A ring of 16 squares around 1/2 of a flux quantum

· A B · · ·
C D E F G H
I J K ○ L ·
· M N O P ·

A flux f = 1/2 threads the hole ○, and the lettered unit squares are field-free, with Neumann walls. Bound the lowest eigenvalue λ₁ of the continuum magnetic Laplacian.

Bounds, including those on the difference between two levels, are rounded outwards (lower ones down, upper ones up). Gaps and that difference come from the printed bounds.

For an upper bound, let ψ have constant modulus, and let its phase change only across the strips from the hole to the outside: F, L and O of length 1; IJK of length 3. They add like resistors, to Σ1/length = 10/3, so λ₁ ≤ π²/(16×10/3) ≤ 0.186.

From below, split ψ into its means on the squares and a remainder, which costs at least π². That gives 1/λ₁ ≤ 1/a + 1/π², where a is the lowest level of the squares' graph Laplacian, with the phase π on NO. Less 0.0526, that matrix has these Gaussian pivots:

square | neighbours | diagonal | pivot
A | B D | 1.9474 | 1.947
B | A E | 1.9474 | 1.434
C | D I | 1.9474 | 1.947
D | A C E J | 3.9474 | 2.736
E | B D F K | 3.9474 | 2.576
F | E G | 1.9474 | 1.559
G | F H L | 2.9474 | 2.306
H | G | 0.9474 | 0.514
I | C J | 1.9474 | 1.303
J | D I K M | 3.9474 | 2.241
K | E J N | 2.9474 | 1.529
L | G P | 1.9474 | 1.079
M | J N | 1.9474 | 1.215
N | K M O | 2.9474 | 0.548
O | N P | 1.9474 | 0.123
P | L O | 1.9474 | 0.0088

All 16 are positive, so a > 0.0526 and λ₁ ≥ 0.0523. On Crouzeix–Raviart triangles of diameter h:

h | edges | Liu's bound | linear Ritz | gap/Ritz | time
1 | 108 | 0.0591 | 0.0769 | 23% | 10 ms
1/2 | 408 | 0.0633 | 0.0704 | 10% | 20 ms
1/4 | 1584 | 0.0652 | 0.0681 | 4.3% | 50 ms
1/8 | 6240 | 0.0660 | 0.0672 | 1.8% | 0.2 s

Given Liu's bound on a higher level, Lehmann–Goerisch with quartic elements encloses two.

f | graph bound | given | λ₁ | λ₂ | strips' bound
1/10 | 0.00335 | λ₃ ≥ 0.6 | 0.004296 to 0.004297 | 0.2798 to 0.2799 | 3π²/4000 ≤ 0.00741
1/5 | 0.0130 | λ₃ ≥ 0.617 | 0.01671 to 0.01672 | 0.2546 to 0.2547 | 3π²/1000 ≤ 0.0297
3/10 | 0.0278 | λ₃ ≥ 0.638 | 0.03550 to 0.03552 | 0.2218 to 0.2219 | 27π²/4000 ≤ 0.0667
2/5 | 0.0440 | λ₃ ≥ 0.655 | 0.05604 to 0.05605 | 0.1909 to 0.1911 | 3π²/250 ≤ 0.119
9/20 | 0.0500 | λ₃ ≥ 0.66 | 0.06362 to 0.06364 | 0.1806 to 0.1807 | 243π²/16000 ≤ 0.150
1/2 | 0.0523 | λ₃ ≥ 0.661 | 0.06654 to 0.06656 | 0.1767 to 0.1768 | 3π²/160 ≤ 0.186

At f = 1/2 they avoid crossing by 0.110 to 0.111, and the lower quartic state has these probabilities, in percent and uncertified:

   · 10.2  9.3    ·    ·    ·
10.9  9.9  8.0  4.4  1.7  1.5
10.6  9.2  7.3    ○  0.3    ·
   ·  8.2  5.9  2.3  0.3    ·